Relaxation rate of a birth–death process with self-repressed production

A count n = 0, 1, 2, … rises by one at rate b(n) = 2n + 10/(n + 3) (division + self-repressed production) and falls by one at rate d(n) = 6n + 0.02n(n − 1)(n − 2) (decay + three-body loss). Bound the generator's gap Δ, with no cut-off on n.

Bounds are rounded outwards (lower ones down, upper ones up), and the constant B in Hardy's inequality is rounded up. Percentages come from the printed bounds.

For any observable f, the differences f(n+1) − f(n) decay under a tridiagonal matrix whose row n is −d(n), a(n) = b(n) + d(n+1), −b(n+1). Constants drop out, so its lowest level is Δ. A positive trial vector with successive ratios v(n) gives Chen's Barta-type bound Δ ≥ inf κ(n), κ = a(n) − d(n)/v(n−1) − b(n+1)v(n).
With v = 1, κ = (3n⁴ + 18n³ + 215n² + 1364n + 2900)/[50(n + 3)(n + 4)], and runs 29/6, 4.5, 334/75, 4.60, 4.90, 5.34, …. Its least value is at n = 2, so Δ ≥ 334/75.

From π(n+1)/π(n) = b(n)/d(n+1), the equilibrium π runs 0.537, 0.298, 0.112, 0.037, 0.012, 0.0035, …, with median 0. Hardy's inequality gives Δ ≥ 1/(4B), where B is the largest product of a tail's probability and the resistance Σ1/(πb) between it and the median. From the unrounded π, the largest is 0.4634 × 0.5591 for n ≥ 1. So Δ ≥ 1/(4 × 0.26) ≥ 0.961.

To force κ ≥ x, take p(n) = b(n+1)v(n) from the pivots p(n) = a(n) − x − b(n)d(n)/p(n−1):
n | b | d | a | p at x = 4.6, rounded down | at 4.7, up
0 | 10/3 | 0 | 28/3 | 4.73 | 4.64
1 | 4.5 | 6 | 16.5 | 6.19 | 5.99
2 | 6 | 12 | 24.12 | 7.88 | 7.4
3 | 23/3 | 18.12 | 2411/75 | 9.91 | 8.68
4 | 66/7 | 24.48 | 1422/35 | – | 9.34
5 | 11.25 | 31.2 | 49.65 | – | 7.37
6 | 118/9 | 38.4 | 2669/45 | – | −13.7
As p(3) ≥ b(4), continue with v = 1. Then κ(4 + j) − 4.6 ≥ (3j⁴ + 66j³ + 489j² + 1266j + 836)/[50(j + 7)(j + 8)] ≥ 0, so Δ ≥ 4.6. The pivot −13.7 shows that a finite block has a level at or below 4.7, so Δ ≤ 4.7.

The same two tests, with x optimized:
pivots kept | tail v | Δ ≥ | Δ ≤ | width over the best upper bound | seconds
2 | 21/20 | 4.55 | 6.61 | 44% | 0.1
3 | 51/50 | 4.615 | 5.53 | 20% | 0.1
5 | 1 | 4.648 | 4.83 | 3.9% | 0.1
7 | 1 | 4.6581 | 4.684 | 0.56% | 0.1
9 | 1 | 4.66034 | 4.6630 | 0.057% | 0.1
10 | 1 | 4.66055 | 4.66130 | 0.016% | 0.1
12 | 1 | 4.66063 | 4.66069 | 0.0013% | 0.1

So 4.66063 ≤ Δ ≤ 4.66069, a width of 0.0013% of the upper bound. Hardy reaches 21% of that bound, and v = 1 reaches 96%. The test function n has ⟨b⟩/Var n ≈ 4.25/0.912, about 1.00 times that bound (uncertified).